Order of two Bloch levels at Γ in a square lattice with plane group p4mm

A particle in the infinite continuum has H = −∇² + V, with

V = −0.6 C₁ − C₂ + 0.4 C₃ + 0.8 C₄
C₁ = cos x + cos y
C₂ = cos x cos y
C₃ = cos 2x cos y + cos x cos 2y
C₄ = cos 2x cos 2y

Lengths are in units of a/2π and energies of (2πħ/a)²/2m, for a square of side a. Reciprocal vectors G = (h, j) have integer entries, and |G|² = h² + j².

At Bloch vector k = (0, 0), sector A is even under (x, y) → (−x, y), and odd under (−y, −x). Sector B is even under (x, −y), and odd under (−x, y). Bound their lowest levels, E_A and E_B, and Δ = E_B − E_A.

Bounds are rounded outwards (lower ones down, upper ones up). Percentages and bounds on Δ come from the printed numbers.

Term by term V ≥ −(0.6×2 + 1×1 + 0.4×2 + 0.8×1) = −3.8, and subdividing the cell proves V ≥ v = −1.96.

Sector A has symmetrized waves of kinetic energy 1, 4, 5, …, of which ten are needed.

function | kinetic energy t | mean square
f₁ = cos x − cos y | 1 | 1
f₂ = cos 2x − cos 2y | 4 | 1
f₃ = cos 2x cos y − cos x cos 2y | 5 | 1/2
f₄ = cos 3x − cos 3y | 9 | 1
f₅ = cos 3x cos y − cos x cos 3y | 10 | 1/2
f₆ = cos 3x cos 2y − cos 2x cos 3y | 13 | 1/2
f₇ = cos 4x − cos 4y | 16 | 1
f₈ = cos 4x cos y − cos x cos 4y | 17 | 1/2
f₉ = cos 4x cos 2y − cos 2x cos 4y | 20 | 1/2
f₁₀ = cos 4x cos 3y − cos 3x cos 4y | 25 | 1/2

C₁f₁ = (1/2) f₂
C₂f₁ = −(1/2) f₁ + (1/2) f₃
C₃f₁ = −(1/2) f₂ + (1/2) f₅
C₄f₁ = −(1/2) f₃ + (1/2) f₆
Vf₁ = 0.5 f₁ − 0.5 f₂ − 0.9 f₃ + 0.2 f₅ + 0.4 f₆
C₁f₃ = (1/2) f₂ + (1/2) f₅
C₂f₃ = (1/4) f₁ − (1/4) f₃ + (1/4) f₄ + (1/4) f₆
C₃f₃ = −(1/4) f₂ + (1/4) f₇ + (1/4) f₉
C₄f₃ = −(1/4) f₁ − (1/4) f₄ + (1/4) f₈ + (1/4) f₁₀
Vf₃ = −0.45 f₁ − 0.4 f₂ + 0.25 f₃ − 0.45 f₄ − 0.3 f₅ − 0.25 f₆ + 0.1 f₇ + 0.2 f₈ + 0.1 f₉ + 0.2 f₁₀

So f₁ has energy θ = 1 + 0.5 = 1.5, and squared couplings (after normalization) w₂ = 0.5² = 0.25, w₃ = 0.9²/2 = 0.405, w₅ = 0.2²/2 = 0.02 and w₆ = 0.4²/2 = 0.08. Orthogonal to f₁ and f₃, H ≥ t + v ≥ 4 − 1.96 = 2.04. So E = 1.028 is a lower bound if the Schur complement of H − E on f₁ and f₃ is nonnegative. Each other function lowers that by at most the product of its couplings over t + v − E, which leaves [[a, b], [b, c]], with
a = 0.472 − 0.25/1.012 − 0.02/7.012 − 0.08/10.012 ≥ 0.2141
c = 2.111 − 0.16/1.012 − 0.2025/6.012 − 0.045/7.012 − 0.03125/10.012 − 0.01/13.012 − 0.02/14.012 − 0.005/17.012 − 0.02/22.012 ≥ 1.9062
|b| = |−0.45 − 0.2/1.012 + 0.03/7.012 + 0.05/10.012| ≤ 0.6384
As a > 0 and ac ≥ b², E_A ≥ 1.028. From above, f₁ + u f₃ has energy (1.5 − 0.9 u + 2.625 u²)/(1 + 0.5 u²), and u = 0.23 gives E_A ≤ 1.395.

Sector B starts at t = 1, 2, 4, …, of which twelve are needed.

function | t | mean square
g₁ = sin x | 1 | 1/2
g₂ = sin x cos y | 2 | 1/4
g₃ = sin 2x | 4 | 1/2
g₄ = sin 2x cos y | 5 | 1/4
g₅ = sin x cos 2y | 5 | 1/4
g₆ = sin 2x cos 2y | 8 | 1/4
g₇ = sin 3x | 9 | 1/2
g₈ = sin 3x cos y | 10 | 1/4
g₉ = sin x cos 3y | 10 | 1/4
g₁₀ = sin 3x cos 2y | 13 | 1/4
g₁₁ = sin 2x cos 3y | 13 | 1/4
g₁₂ = sin 3x cos 3y | 18 | 1/4

C₁g₁ = g₂ + (1/2) g₃
C₂g₁ = (1/2) g₄
C₃g₁ = −(1/2) g₂ + (1/2) g₆ + (1/2) g₈
C₄g₁ = −(1/2) g₅ + (1/2) g₁₀
Vg₁ = −0.8 g₂ − 0.3 g₃ − 0.5 g₄ − 0.4 g₅ + 0.2 g₆ + 0.2 g₈ + 0.4 g₁₀
C₁g₂ = (1/2) g₁ + (1/2) g₄ + (1/2) g₅
C₂g₂ = (1/4) g₃ + (1/4) g₆
C₃g₂ = −(1/4) g₁ + (1/4) g₄ − (1/4) g₅ + (1/4) g₇ + (1/4) g₁₀ + (1/4) g₁₁
C₄g₂ = −(1/4) g₂ + (1/4) g₈ − (1/4) g₉ + (1/4) g₁₂
Vg₂ = −0.4 g₁ − 0.2 g₂ − 0.25 g₃ − 0.2 g₄ − 0.4 g₅ − 0.25 g₆ + 0.1 g₇ + 0.2 g₈ − 0.2 g₉ + 0.1 g₁₀ + 0.1 g₁₁ + 0.2 g₁₂

Here θ = 1, and w₂ = 0.8²/2 = 0.32, w₃ = 0.3² = 0.09, w₄ = 0.5²/2 = 0.125, w₅ = 0.4²/2 = 0.08, w₆ = 0.2²/2 = 0.02, w₈ = 0.2²/2 = 0.02 and w₁₀ = 0.4²/2 = 0.08. Keeping g₁ and g₂, with E = 0.43 below 4 − 1.96:
a = 0.57 − 0.09/1.61 − 0.205/2.61 − 0.02/5.61 − 0.02/7.61 − 0.08/10.61 ≥ 0.421
c = 0.685 − 0.0625/1.61 − 0.1/2.61 − 0.03125/5.61 − 0.01/6.61 − 0.04/7.61 − 0.01/10.61 − 0.02/15.61 ≥ 0.593
|b| = |−0.4 − 0.075/1.61 − 0.13/2.61 + 0.025/5.61 − 0.02/7.61 − 0.02/10.61| ≤ 0.497
As a > 0 and ac ≥ b², E_B ≥ 0.43. From above, g₁ + u g₂ has energy (1 − 0.8 u + 0.9 u²)/(1 + 0.5 u²), and u = 0.73 gives E_B ≤ 0.71.

So far −0.965 ≤ Δ ≤ −0.318, which already puts B lower. Now let P project on a sector's n functions of least kinetic energy, listed above or not. Ritz's upper bound ignores the rest. Schur's lower bound keeps the couplings to them, but lowers V to −1.96 among them. Aronszajn's lowers W = V + 1.96 ≥ 0 to WP(PWP)⁻¹PW, and also bounds the second level, which Temple's inequality needs.

sector | n | Ritz (upper) | Schur | Aronszajn | Temple | (upper − best lower)/splitting | time
A | 1 | 1.50 | 1.03 | 1.09 | 0.51 | 60% | 2 ms
A | 3 | 1.246 | 1.231 | 1.232 | 1.194 | 2.0% | 2 ms
A | 7 | 1.2355 | 1.2343 | 1.2343 | 1.2277 | 0.17% | 2 ms
A | 16 | 1.23445500 | 1.23445436 | 1.23445436 | 1.23444441 | 9.3×10⁻⁵% | 2 ms
B | 1 | 1.00 | −0.25 | −0.10 | −6.92 | 160% | 3 ms
B | 3 | 0.66 | 0.48 | 0.50 | 0.26 | 23% | 2 ms
B | 7 | 0.560 | 0.545 | 0.545 | 0.465 | 2.2% | 2 ms
B | 17 | 0.547164 | 0.547090 | 0.547091 | 0.546046 | 0.011% | 3 ms
B | 40 | 0.54709545 | 0.54709542 | 0.54709542 | 0.54709485 | 4.4×10⁻⁶% | 5 ms

Hence −0.68735958 ≤ Δ ≤ −0.68735891, and B is lower. Among all the levels at this k (uncertified), E_A is band 5 and E_B is shared by bands 2 and 3.

First-order perturbation theory gives Δ = −0.5. Second order gives 1.5 − 0.25/3 − 0.405/4 − 0.02/9 − 0.08/12 ≈ 1.3065 for A, which is provably too high, by about 10% of |Δ|. For B it gives 1 − 0.32/1 − 0.09/3 − 0.205/4 − 0.02/7 − 0.02/9 − 0.08/12 ≈ 0.5870, which is provably too high, by about 5.8% of |Δ|.

Against E_A ≈ 1.2344544 (from a more precise calculation), at n = 7 the Ritz value, 1.2354693, is 0.0010149 too high and the Schur bound, 1.2343645, is 0.0000899 too low. The omitted part of the state has mean kinetic energy 19 and mean potential −0.6 (uncertified), where the bound assumes −1.96. Giving every omitted function the least of their kinetic energies, 17, makes the Schur bound 1.2341763, which multiplies its error by 3.1. Using the floor −3.8 instead makes the Schur bound 1.2342181, which multiplies its error by 2.6.